He⁺ at 1 bohr from a dielectric, m = 1: finding a lower bound with a short, complete proof

An electron is kept in z > 0 by a hard wall, and is at distance b from a nucleus B of charge 2, fixed on the z axis at z = 1. Its distance from B's mirror image A is a. The medium behind the wall gives each charge an image of −0.5 times that charge. E is the lowest level with angular momentum 1 about the z axis. In atomic units, without the constant Coulomb energy between A and B,
  H = −∇²/2 + V, with V = 1/a − 2/b − 1/(8z).
A large variational calculation gives a computed E, which guides the searches but is not used in the proofs. The task is to prove a lower bound without a basis set, and to find an upper bound.

The configurations are 0 ≤ a − b ≤ 2 ≤ a + b. Let c = (a² + b² − 4)/(2ab), the cosine of the angle between the directions to A and B. Also z = (a² − b²)/4. The lowest state is unique and has no nodes beyond those that its symmetry forces, so it is χ times a function of a and b, where χ = x + iy. As ∇²χ = 0, ∇²(χf) = χΔf, where Δf = ∇²f + 2∇χ·∇f/χ. Then
  |∇a|² = 1, |∇b|² = 1, ∇a·∇b = c, Δa = 4/a, Δb = 4/b.

The local energy of φ = χ exp(−S) is
  W = Hφ/φ = V + ΔS/2 − |∇S|²/2.
For any state ψ of this form, integration by parts gives ⟨ψ|H − W|ψ⟩ = ∫|∇ψ − ψ∇φ/φ|²/2 ≥ 0, so E ≥ inf W (Barta's inequality). Here S must be finite inside the region. It may have cusps, but no kink across a surface, which would add a delta function to W. To be checked by hand, the proof must be short, so allow at most 40 terms in the numerator of W minus a constant, as one fraction in a and b. Limits are for ε → 0⁺. Proved bounds are rounded outwards, the window comes from the printed bounds, and its percentage is rounded up.

A beam search adds simple terms to S one at a time, within that limit, with constants sized from the variational calculation. At each step it keeps up to three forms of S, judged by their gap to the computed E and the length of the numerator, and in all it tries about 50. The steps below retrace the start of the winning form, and show in hindsight that all but the last fall short of the final bound. Each new term is compared with others that are picked afterwards, from those that do clearly worse, or from the best few of those that are too long for the search.

Start with S = αb + βa + γ ln(a² − b²), for which
  W = (2β + 1)/a + 2(α − 1)/b − 1/(8z) − 2γa²/(a² − b²)² − 2γb²/(a² − b²)² + 4γabc/(a² − b²)² − (β + 2γa/(a² − b²))²/2 − (α − 2γb/(a² − b²))²/2 − c(α − 2γb/(a² − b²))(β + 2γa/(a² − b²)).
A search over simple configurations finds a few that bound inf W from above.
  At a = 1 + 0.5ε, b = 1 − 0.5ε (at the wall, between A and B), ε²W tends to C₁ = −2γ² − 2γ, which must not be negative.
  At a = 31.5, b = 30.5, W is W₁ = −α²/2 − 1279αβ/1281 − 58αγ/1891 − β²/2 − 22βγ/651 − 2γ²/961 + 4α/61 + 4β/63 − 2γ/961 − 19963/476532.
  At a = 1.5, b = 0.5 (between A and B), W is W₂ = −α²/2 + αβ + 2αγ − β²/2 − 2βγ − 2γ² + 4α + 4β/3 − 2γ − 43/12.
So inf W ≤ 23W₁/30 + 7W₂/30 + C₁/15 = −α²/2 − 2045αβ/3843 + 838αγ/1891 − β²/2 − 962βγ/1953 − 8672γ²/14415 + 60α/61 + 68β/189 − 8672γ/14415 − 310304/357399, which is concave. Whatever the coefficients, that is at most −0.36.

Some candidates for a term δf, with all the coefficients optimized (computed):
  f | terms in the numerator | best δ | inf W
  ln(a + b) | 25 | 0.75 | −0.207
  ln(a² + b²) | 37 | 0.22 | −0.274
  a²/(3 + a) | 51 | −1.0 | −0.274
The winning form has f = ln(a + b), for which Δf = 4/(a(a + b)) + 4/(b(a + b)) − 2(1 + c)/(a + b)², so that S = αb + βa + γ ln(a² − b²) + δ ln(a + b).
The winning form has one more term, b²/a, which raises inf W to about −0.190 (computed). But no short proof is found beyond this step, so stop here.
This step's optimum has α ≈ 0.651, β ≈ −0.0952, γ ≈ −0.604 and δ ≈ 0.754. To leave room to round the coefficients, aim for E ≥ −0.21. No short proof of that is found, nor of E ≥ −0.22, so settle for E ≥ −0.24. The best bound proved along the way is E ≥ −0.21, with S = 13b/20 − a/10 − 3 ln(a² − b²)/5 + 4 ln(a + b)/5, but its proof is not short enough to check by hand.

Round the coefficients to fractions one at a time, optimizing the rest again. Repeat with larger denominators, and keep the shortest proof found. With S = 3b/4 − a/8 − ln(a² − b²)/2 + 3 ln(a + b)/4,
  ∂S/∂a = −1/8 + 3/(4(a + b)) − a/(a² − b²) = −(2a + 6b + a² − b²)/(8(a² − b²))
  ∂S/∂b = 3/4 + 3/(4(a + b)) + b/(a² − b²) = (3a + b + 3a² − 3b²)/(4(a² − b²))
  ΔS = −1/(2a) + 3/b + 3/(a(a + b)) + 3/(b(a + b)) − 3(1 + c)/(2(a + b)²) + 2a²/(a² − b²)² + 2b²/(a² − b²)² − 4abc/(a² − b²)²
Multiply W + 0.24 by D = 3200ab(a² − b²)², which is positive, one part at a time:
  D(V + 0.24) = −1600a³b + 1600ab³ − 6400a⁵ + 3200a⁴b + 12800a³b² − 6400a²b³ − 6400ab⁴ + 3200b⁵ + 768a⁵b − 1536a³b³ + 768ab⁵
  DΔS/2 = 4800a² + 3200ab + 4800b² + 3600a⁴ − 7200a²b² + 3600b⁴ + 4800a⁵ − 800a⁴b − 9600a³b² + 1600a²b³ + 4800ab⁴ − 800b⁵
  D|∇S|²/2 = 25ab(2a + 6b + a² − b²)² − 50(2a + 6b + a² − b²)(3a + b + 3a² − 3b²)(−4 + a² + b²) + 100ab(3a + b + 3a² − 3b²)²
    = 1200a² + 4000ab + 1200b² + 1800a³ + 3800a²b − 1800ab² − 3800b³ + 300a⁴ − 600a²b² + 300b⁴ − 450a⁵ + 950a⁴b + 900a³b² − 1900a²b³ − 450ab⁴ + 950b⁵ − 150a⁶ + 925a⁵b + 150a⁴b² − 1850a³b³ + 150a²b⁴ + 925ab⁵ − 150b⁶
  N = D(W + 0.24) = 3600a² − 800ab + 3600b² − 1800a³ − 3800a²b + 1800ab² + 3800b³ + 3300a⁴ − 1600a³b − 6600a²b² + 1600ab³ + 3300b⁴ − 1150a⁵ + 1450a⁴b + 2300a³b² − 2900a²b³ − 1150ab⁴ + 1450b⁵ + 150a⁶ − 157a⁵b − 150a⁴b² + 314a³b³ − 150a²b⁴ − 157ab⁵ + 150b⁶
Put a = 1 + v + w and b = 1 − v + w, with 0 ≤ v ≤ 1 and w ≥ 0. Then
  N = 6400 − 28800v + 12800w + 75888v² − 64000vw + 6400w² − 35200v³ + 137152v²w − 41600vw² + 7312v⁴ − 76800v³w + 80928v²w² − 6400vw³ + 14624v⁴w − 41600v³w² + 13952v²w³ + 7312v⁴w² + 2288v²w⁴
Rounding each coefficient down gives N ≥ 10Q, where
  Q = 640 − 2880v + 1280w + 7580v² − 6400vw + 640w² − 3520v³ + 13700v²w − 4160vw² + 731v⁴ − 7680v³w + 8090v²w² − 640vw³ + 1460v⁴w − 4160v³w² + 1390v²w³ + 731v⁴w² + 228v²w⁴
    Its terms come closest to cancelling near v = 0.2, w = 5.3, so try simple squares, including some that are small there, and choose among them by linear programming:
    = (1 − v)(40 + 20w + 46w² + 5vw²)(5 − 7v − 3vw)²/2 + 30w(1 − v)²(5 − 7v − 3vw)² + 2(1 − 5v)²(50 + 65w + 32w² + 25vw³) + w(1 − vw)²(149 + 100vw) + 5v²(1 − v)(508 + 264w + 2vw + 100vw² + 33vw³) + 40 + 20v + w + 160v² + 50vw + w² + 80v²w + vw²/2 + 731v⁴ + 61v²w²/2 + 379v³w²/2 + 187v⁴w²/2 + v³w³ + 21v²w⁴ + 169v³w⁴/2 + 45v⁴w⁴/2
In the final forms, every term is a product of squares and of factors that are nonnegative in the allowed ranges, so W ≥ −0.24 everywhere, and E ≥ −0.24.

For an upper bound, try ψ = χP exp(−S), with S = α(a + b) and P equal to (a² − b²) times a polynomial. With the parameters optimized (computed), a constant polynomial gives −0.1640.
For one more term in it, 13 candidates are tried. The best, and a few of those that do clearly worse, would give:
  (a + b)²: −0.1651
  a³: −0.1668
  (a − b)⁴: −0.1649
  a²: −0.1653
Keep a³.

Take S = (a + b)/2 and P = (166 + a³)(a² − b²). By the variational principle E ≤ ⟨WP² + |∇P|²/2⟩/⟨P²⟩, where ⟨X⟩ is the mean of X with weight |χ|² exp(−2S). Here
  W = V + ΔS/2 − |∇S|²/2 = 2/a − 1/b − 1/(8z) − 1/4 − c/4
  P² = 27556a⁴ − 55112a²b² + 27556b⁴ + 332a⁷ − 664a⁵b² + 332a³b⁴ + a¹⁰ − 2a⁸b² + a⁶b⁴
  |∇P|²/2 = 55112a² + 55112b² − 110224abc + 1660a⁵ − 332a³b² − 2324a⁴bc + 996a²b³c + 25a⁸/2 − 13a⁶b² + 9a⁴b⁴/2 − 10a⁷bc + 6a⁵b³c
Put a = λ + μ and b = λ − μ. The volume element times |χ|² is proportional to (1 − μ²)(λ² − 1)(λ² − μ²), with μ from 0 to 1 and λ from 1 to ∞. Every integrand is then a polynomial times exp(−kλ), and the integrals Aₙ of λⁿ exp(−kλ) obey Aₙ = A₀ + nAₙ₋₁/k.
With the exact means, ⟨P²⟩ ≈ 2408200 and ⟨WP² + |∇P|²/2⟩ ≈ −400170, which proves E ≤ −0.1661.

Together, −0.24 ≤ E ≤ −0.1661, a window of 0.0739. The continuum for this symmetry starts at −0.0078125, so the state is bound, and the window is at most 47% of its binding energy.